Replacing the long-range repulsion in a C₁₁H₁₁ radical with one hexagon by a short-range lower bound

The molecule is C₁₁H₁₁, with the SMILES [CH2]C(=C)c1ccccc1C=C. Its 11 carbons, numbered in that order, have one π orbital each, and the 11 bonds are 1–2–3, 4–5–…–11, 2–4 and 4–9. The Hamiltonian is H = −t Σ hᵢⱼ + U Σ nᵢ↑nᵢ↓ + Σ Vᵢⱼ(nᵢ − 1)(nⱼ − 1), where hᵢⱼ = Σσ (c†ᵢσ cⱼσ + h.c.) hops along a bond. Here t = 2.4 eV and U = 11.26 eV. The geometry is idealized as flat, with bonds of 1.4 Å, regular rings, radial bonds from the rings and 120° angles in the chains; 1–2–4–5 and 4–9–10–11 are trans. The last sum has each pair of atoms once. At r Å apart, Vᵢⱼ is Ohno's form U/√(1 + (Ur/14.4)²) rounded to 0.01 eV, which at the shortest distances gives 7.59 eV at 1.40 Å, 5.25 eV at 2.425 Å and 4.68 eV at 2.80 Å.

E₀ is the lowest energy of this finite Pariser–Parr–Pople model with 11 π electrons. How much of the repulsion can a short-range model keep, while staying below it as an operator?

Bounds are rounded outwards (lower ones down, upper ones up), and the uniform repulsion W is rounded down. Errors come from the printed numbers.

Up to one-body terms the repulsion is ½Σᵢⱼ Vᵢⱼnᵢnⱼ, with Vᵢᵢ = U. Some of its rows are:
atom 1: 11.26, 7.59, 5.25, 5.25, 3.67, 2.87, 2.77, 3.28, 4.68, 5.25, 3.67
atom 2: 7.59, 11.26, 7.59, 7.59, 5.25, 3.67, 3.28, 3.67, 5.25, 4.68, 3.28
atom 3: 5.25, 7.59, 11.26, 5.25, 4.68, 3.28, 2.77, 2.87, 3.67, 3.28, 2.51
atom 4: 5.25, 7.59, 5.25, 11.26, 7.59, 5.25, 4.68, 5.25, 7.59, 5.25, 3.67
atom 5: 3.67, 5.25, 4.68, 7.59, 11.26, 7.59, 5.25, 4.68, 5.25, 3.67, 2.87
atom 6: 2.87, 3.67, 3.28, 5.25, 7.59, 11.26, 7.59, 5.25, 4.68, 3.28, 2.77

Put xᵢ = nᵢ − 1, so that Σxᵢ = 0; all eigenvalues below are on such neutral vectors. If V − W is positive semidefinite on them, dropping ½x·(V − W)x can only lower the energy. This is Onsager's argument, and it leaves the repulsion W and a one-body potential. The simpler model's ground state, tried in the full H, also gives an upper bound. A uniform on-site W can be as large as V's least eigenvalue, 1.643 eV, whose charge pattern is (0.08, −0.33, 0.11, 0.53, −0.32, 0.23, −0.24, 0.30, −0.49, 0.21, −0.09). With W = 1.64 eV, the dropped term's mean in H's numerical ground state is spread over V's eigenvectors as follows.

eigenvalue v | ⟨x²⟩ along it | ½(v − 1.64)⟨x²⟩
1.643 | 0.8288 | 0.001
2.243 | 0.6057 | 0.183
2.493 | 0.6283 | 0.268
3.283 | 0.5069 | 0.416
3.734 | 0.5293 | 0.554
5.771 | 0.2711 | 0.560
7.135 | 0.2105 | 0.578
7.560 | 0.2316 | 0.686
14.258 | 0.0931 | 0.587
15.980 | 0.0655 | 0.470

A small semidefinite program then chooses, for each of three ranges, a W that is positive semidefinite on neutral vectors and makes that mean nearly least, and V − W ⪰ 0 is checked exactly after rounding. The longest-ranged W is not shown. The table has each entry where some W isn't 0.

atom or pair | V | W on-site | W up to one bond
1 | 11.26 | 5.42 | 4.44
2 | 11.26 | 0.53 | 4.31
3 | 11.26 | 4.96 | 5.31
4 | 11.26 | 1.51 | 3.40
5 | 11.26 | 1.55 | 3.95
6 | 11.26 | 2.17 | 4.84
7 | 11.26 | 1.80 | 5.12
8 | 11.26 | 1.90 | 4.05
9 | 11.26 | 0.92 | 3.15
10 | 11.26 | 1.48 | 4.24
11 | 11.26 | 4.34 | 6.43
1–2 | 7.59 | 0 | 1.34
2–3 | 7.59 | 0 | 1.52
2–4 | 7.59 | 0 | 1.06
4–5 | 7.59 | 0 | 0.90
4–9 | 7.59 | 0 | 0.78
5–6 | 7.59 | 0 | 1.41
6–7 | 7.59 | 0 | 1.70
7–8 | 7.59 | 0 | 1.59
8–9 | 7.59 | 0 | 0.75
9–10 | 7.59 | 0 | 0.95
10–11 | 7.59 | 0 | 2.03

Each interacting model's energy is certified by Barta's inequality in Lieb's cone of spin-reflection-positive states, in about 3.0 s. The best determinant found gives −22.162 eV, which is 1.436 eV above the last row's upper bound. Errors are measured from that bound, as shares of this correlation energy.

W | largest eigenvalue of V − W | dropped term's mean in H's state | Σ⟨nᵢ↑nᵢ↓⟩ in the simpler model | E₀ ≥ | E₀ ≤ | lower bound's error
none (Hartree) | 15.98 | 7.559 | 2.62 | −32.701 | −21.802 | 634%
uniform on-site | 14.34 | 4.303 | 2.34 | −28.626 | −22.685 | 350%
on-site | 13.49 | 3.331 | 2.19 | −27.429 | −22.968 | 267%
up to one bond | 9.14 | 1.458 | 2.09 | −25.179 | −23.456 | 110%
up to two bonds | 6.87 | 0.774 | 2.05 | −24.427 | −23.536 | 58%
all of V | 0.00 | 0.000 | 1.99 | −23.599 | −23.598 | –

Cutting V off in the fluctuations x, while keeping the one-body potential, isn't safe. Taking U alone or U and the bonds' Vᵢⱼ as W leaves least eigenvalues of −9.62 and −11.18 eV in V − W, and gives energies of about −13.439 and −30.837 eV, the first of which is above E₀.